Beyond T2 with three-electron density matrices: AsN at 2.3 Å, (10e, 8o)

The bond is stretched from 1.60 to 2.3 Å. H is the Coulomb Hamiltonian of 10 electrons in the 8 natural orbitals of a ¹A₁ CASSCF/def2-SVP solution, with 15 inner orbitals (8 a₁, 1 a₂, 3 b₁, 3 b₂) kept full. This finite model is defined by its integrals in double precision, and its lower bounds say nothing about the continuum.

Orbitals (C2v labels; main atomic weights):
1 (a₁): mainly s (σ); As 4s 52%, N 2s 48%
2 (a₁): mainly s (σ); N 2s 49%, As 4s 46%
3 (a₁): σ; N 2p 57%, As 4p 42%
4 (b₁), 5 (b₂): π; N 2p 51%, As 4p 49%
6 (b₁), 7 (b₂): π*; As 4p 51%, N 2p 49%
8 (a₁): σ*; As 4p 53%, N 2p 40%

The determinant Φ with occupations |22222000⟩ lies at −2287.9762 hartree. E is H's lowest singlet eigenvalue, in millihartree (mEh) from there, and −E will be called the correlation energy. How much of the gap that the two-electron conditions leave do the four three-electron conditions close, and which of them matter?

Energy bounds are rounded outwards (lower ones down, upper ones up). The gaps and percentages that follow come from the printed numbers, except the last sentence's shares, which are rounded to add up to 100%.

⟨H⟩ is linear in the one- and two-electron density matrices (the moments), so its minimum under conditions that every state obeys is a lower bound, here certified in interval arithmetic. The minimizing moments are called the optimum. With annihilators a, occupations n = a†a and their total N, ⟨B†B⟩ ≥ 0 for any linear combination B of monomials aa (D), a†a† (Q) or a†a (G). For aaa (T1) or a†aa (T2), the three-electron terms cancel in ⟨B†B + BB†⟩ ≥ 0. The moments are spin-invariant, and obey the sum rules ⟨X(N − 10)⟩ = ⟨XS_z⟩ = 0 for X = 1 or a†a.

Full CI (328 ¹A₁ functions) gives a state Ψ with the leading weights |22222000⟩ 0.500, |22211110⟩ 0.108, |22202200⟩ 0.107, |22220020⟩ 0.107, |22200220⟩ 0.038, |22112101⟩ 0.028. With such a weight, Φ may lie well above the Hartree–Fock determinant, which would make relative gaps look smaller. Ψ proves E ≤ −310.197 and is numerically exact, so a lower bound's gap to that is its own slack. With two-electron moments alone:
conditions | E ≥ | gap | gap over −E | seconds
DQG | −327.41 | 17.213 | 5.5% | 0.1
DQG+T1 | −322.32 | 12.123 | 3.9% | 0.2
DQG+T1+T2 | −313.82 | 3.623 | 1.2% | 2.5

T1 and T2 each ask only that a sum of two squares be positive. With three-electron moments as further unknowns, each square can be held positive alone: ⟨B†B⟩ ≥ 0 for B of type aaa (D3) and a†a†a† (Q3), which add up to T1, and a†aa (E3) and a†a†a (F3), which add up to T2. The sum rules, now also with X = a†a†aa, tie the 120 electron triples to the 45 pairs. The unknowns grow from 352 to 4,488, and the new conditions are matrices of these sizes, by spatial symmetry.
operators | a₁ | a₂ | b₁ | b₂
D3, Q3, spin 1/2 | 52 | 32 | 42 | 42
D3, Q3, spin 3/2 | 12 | 16 | 14 | 14
E3, F3, spin 1/2 | 160 | 96 | 128 | 128
E3, F3, spin 3/2 | 64 | 48 | 56 | 56

Each line below adds some of them to DQG+T1+T2. An eigenvalue is the least value of a condition's mean square over B with coefficients of norm 1, and the last column has those below −10⁻⁵ of the conditions left out, at the optimum found. That optimum is uncertified. Its three-electron moments do not enter ⟨H⟩ and need not be unique, so one violated inequality can sometimes be mended at no cost, even where the whole condition cannot.
added | E ≥ | gap over −E | share of the DQG+T1+T2 gap closed | seconds | eigenvalues
D3 and Q3 | −313.80 | 1.2% | 0.6% | 110 | E3 −0.024, F3 −0.026
E3 | −311.968 | 0.57% | 51% | 90 | Q3 −0.0023, F3 −0.0042
F3 | −310.987 | 0.25% | 78% | 71 | D3 −0.00020, Q3 −0.00015, E3 −0.0014
E3 and F3 | −310.863 | 0.21% | 82% | 72 | Q3 −0.00011
all four | −310.842 | 0.21% | 82% | 60 | –

With D3 and Q3, the optimum violates F3, for example on orbitals 6, 7 [π*] and 8 [σ*]. Take B₁ = a†₆↑a†₈↑a₈↓ and B₂ = a†₆↑a†₇↑a₇↓.
rounded mean of | Ψ | optimum
B₁†B₁ = (1−n₆↑)(1−n₈↑)n₈↓ = n₈↓ − n₆↑n₈↓ − n₈↑n₈↓ + n₆↑n₈↑n₈↓ | 0.0143 | 0.0147
B₂†B₂ = (1−n₆↑)(1−n₇↑)n₇↓ | 0.0174 | 0.0129
B₁†B₂ = (1−n₆↑)a†₇↑a†₈↓a₈↑a₇↓ | −0.0140 | −0.0168
In the last column the cross term's size exceeds the Cauchy–Schwarz limit √(0.0147×0.0129) = 0.0138. For B = B₁ + B₂, ⟨B†B⟩ = 0.0147 + 0.0129 − 2×0.0168 = −0.0060, against 0.0037 in Ψ. T2 lets this pass, because the optimum's ⟨BB†⟩ is about 0.014, which makes up for it. Imposing this 2×2 block alone gains next to nothing.

With E3, the optimum violates F3, for example on orbitals 1, 2 [mainly s (σ)] and 3 [σ]. For B = a†₁↑a†₂↑a₃↓, B†B = (1−n₁↑)(1−n₂↑)n₃↓ = n₃↓ − n₁↑n₃↓ − n₂↑n₃↓ + n₁↑n₂↑n₃↓ has the rounded mean 0.0000 in Ψ, but −0.0004 in that optimum. T2 lets this pass, because the optimum's ⟨BB†⟩ is about 0.094, which makes up for it. Imposing this inequality alone gives E ≥ −311.963, closing 0.3% of the gap of that rung.

The optima can be compared with Ψ. In this selection, n with no arrow counts both spins, and S is an orbital's spin.
rounded mean of | Ψ | all four | DQG+T1+T2 | DQG
n₁ | 1.997 | 1.997 | 1.997 | 1.991
n₂ | 1.993 | 1.993 | 1.992 | 1.987
n₃ | 1.810 | 1.810 | 1.807 | 1.814
n₄, n₅ | 1.493 | 1.499 | 1.512 | 1.501
n₆, n₇ | 0.510 | 0.504 | 0.492 | 0.511
n₈ | 0.194 | 0.194 | 0.197 | 0.184
a†₆↑a†₆↓a₄↓a₄↑ | −0.336 | −0.335 | −0.330 | −0.331
a†₈↑a†₈↓a₃↓a₃↑ | −0.209 | −0.210 | −0.208 | −0.213
a†₈↑a†₈↓a₂↓a₂↑ | −0.030 | −0.030 | −0.031 | −0.044
S₄·S₅ | −0.078 | −0.078 | −0.079 | −0.085
S₄·S₇ | −0.033 | −0.030 | −0.029 | −0.062

So −310.842 ≤ E ≤ −310.197. The three-electron conditions divide the gap by about 3.623/0.645 = 5.6, for 24 times the run time. What is left is the sum of the certificate's squares in Ψ. In the one found, before rounding, F3 holds 72%, E3 holds 21% and Q3 holds 7%.